Consistent marginals for the spin-(1, ½) Kitaev–Heisenberg bond-alternating chain with rhombic anisotropy

Each cell n ∈ ℤ has spins aₙ and bₙ of lengths 1 and ½ (ħ = 1), and

H = Σₙ [aₙ·bₙ − 0.5 [aˣₙbˣₙ + bᶻₙaᶻₙ₊₁ + (aˣₙ)² − (aʸₙ)²] − bₙ·aₙ₊₁].

Bound the ground-state energy per cell, e, by requiring a cluster's density matrix to look translation invariant.

Gaps and percentages come from the printed, rounded numbers, unless stated otherwise.

On the consecutive sites a₁, b₁, a₂, sharing each term equally among its copies gives

K = a₁·b₁ − (1/2) (aˣ₁bˣ₁ + bᶻ₁aᶻ₂) − b₁·a₂ − (1/4) [(aˣ₁)² − (aʸ₁)² + (aˣ₂)² − (aʸ₂)²],

whose translates add up to H. The sectors of K begin at −1.52322 for even parity of the number of steps down from all spins up and −1.52322 for odd. So e ≥ −1.5233 (bounds are verified and rounded outwards). Averaged over translations, the true state has the same reduced density matrix (marginal) on a₁ and a₂, and minimizing ⟨K⟩ under that condition raises the bound to −1.5049. To see what matters, each row below requires one more operator to have the same mean on all its copies in the cluster. Each was picked for its gain and simplicity, from up to 13 tried at that step.

operator | copies' means in the previous optimal density matrix | e ≥ | part of the full gain so far
(aᶻₙ)² | 0.85, 0.94 | −1.5088 | 79%
(aˣₙ)² − (aʸₙ)² | 0.36, 0.48 | −1.5049 | 100%

The multipliers of these conditions add terms that cancel between translates. Rounded, they give the certificate

K′ = a₁·b₁ − 0.5 aˣ₁bˣ₁ − b₁·a₂ − 0.5 bᶻ₁aᶻ₂ − 0.3 [(aˣ₁)² − (aʸ₁)²] − 0.2 [(aˣ₂)² − (aʸ₂)²] − 0.2 (aᶻ₁)² + 0.2 (aᶻ₂)².

The sectors of K′ begin at −1.50521 for even parity and −1.50521 for odd. So e ≥ −1.5053. The last row's −1.5049 uses the multipliers before rounding, in a separate certificate.

On a₁…a₃, equal shares give −1.5079, and equal marginals on a₁b₁a₂ and a₂b₂a₃ give −1.4683.

operator | copies' means in the previous optimal density matrix | e ≥ | part of the full gain so far | lost if only this row is dropped (from unrounded values)
(aˣₙ)² − (aʸₙ)² | 0.42, 0.28, 0.62 | −1.4910 | 43% | 23%
bᶻₙaᶻₙ₊₁ | 0.346, 0.414 | −1.4769 | 78% | 0.5%
bₙ·aₙ₊₁ | 0.447, 0.466 | −1.4754 | 82% | 2%
aᶻₙbᶻₙ | −0.411, −0.397 | −1.4741 | 85% | 6%
(aᶻₙ)² | 0.912, 0.926, 0.947 | −1.4721 | 90% | 4%
(aˣₙ)²bˣₙaˣₙ₊₁ | 0.139, 0.123 | −1.4716 | 92% | 2%
(aᶻₙ)²bᶻₙaᶻₙ₊₁ | 0.381, 0.385 | −1.4711 | 93% | 1%

Rounded, the multipliers of these conditions give

K″ = 0.5 a₁·b₁ + 0.5 a₂·b₂ − 0.25 aˣ₁bˣ₁ − 0.25 aˣ₂bˣ₂ − 0.7 b₁·a₂ − 0.3 b₂·a₃ − 0.35 bᶻ₁aᶻ₂ − 0.15 bᶻ₂aᶻ₃ − 0.05 [(aˣ₁)² − (aʸ₁)²] − 0.45 [(aˣ₂)² − (aʸ₂)²] − 0.4 aᶻ₁bᶻ₁ + 0.4 aᶻ₂bᶻ₂ − 0.2 (aᶻ₁)² + 0.2 (aᶻ₂)² + 0.1 (aˣ₁)²bˣ₁aˣ₂ − 0.1 (aˣ₂)²bˣ₂aˣ₃ − 0.25 (aᶻ₁)²bᶻ₁aᶻ₂ + 0.25 (aᶻ₂)²bᶻ₂aᶻ₃.

The sectors of K″ begin at −1.460 for even parity and −1.4719 for odd. So e ≥ −1.4719. The last row's −1.4711 uses the multipliers before rounding, and the full −1.4683 uses all the conditions, in separate certificates.

Matrix-product states of bond dimension χ give e ≤ −1.446 (χ = 2), −1.4536 (χ = 4) and −1.4538 (χ = 8 to 32). The best product state found has −1.3463, so the correlation energy is about 0.1075. The table's three lower bounds impose no condition, equal means for the terms of H, and equal marginals. The gap from the third to −1.4538 is given relative to the correlation energy.

best cluster tried of each length | states | no condition | terms of H | marginals | gap | time
a₁b₁a₂ | 18 | −1.5233 | −1.513 | −1.5049 | 48% | 0.02 s
a₁…b₂ | 36 | −1.532 | −1.504 | −1.504 | 47% | 0.02 s
a₁…a₃ | 108 | −1.5079 | −1.474 | −1.4683 | 13% | 0.06 s
a₁…b₃ | 216 | −1.485 | −1.4623 | −1.4590 | 4.8% | 0.3 s
b₁…b₄ | 432 | −1.489 | −1.4619 | −1.4581 | 4.0% | 2 s

Hence −1.4581 ≤ e ≤ −1.4538. The lower bound comes from the marginals on b₁…b₄, by a separate certificate that is not printed. On b₁…b₄, operators outside H close 47% of the gap left at −1.4619.

uncertified mean | optimum on 3 spins | on 7 | trial state
aₙ·bₙ | −0.774 | −0.715 | −0.709
aˣₙbˣₙ | −0.245 | −0.186 | −0.173
bₙ·aₙ₊₁ | 0.469 | 0.448 | 0.445
bᶻₙaᶻₙ₊₁ | 0.350 | 0.389 | 0.400
(aˣₙ)² − (aʸₙ)² | 0.419 | 0.386 | 0.372
(aᶻₙ)² | 0.895 | 0.936 | 0.945

The optimum has entropy 1.00 bits on a₁b₁a₂ but 1.23 on a₁, a drop that no translation-invariant state can have. On b₁…b₄ the drop is 0.75 bits.

With coefficient g on O = (aˣₙ)² − (aʸₙ)², equal marginals within a₁…b₃ and freshly optimized trial states with χ ≤ 16 give:

g | e ≥ | e ≤ | product state | gap | ⟨O⟩ at the optimum | in the trial state
−0.25 | −1.3873 | −1.3841 | −1.2748 | 2.9% | 0.181 | 0.179
−0.5 | −1.4590 | −1.4538 | −1.3463 | 4.8% | 0.385 | 0.372
−0.75 | −1.5750 | −1.5662 | −1.4577 | 8.1% | 0.534 | 0.520
−1 | −1.723 | −1.710 | −1.601 | 12% | 0.637 | 0.628
−1.5 | −2.076 | −2.061 | −1.953 | 14% | 0.761 | 0.761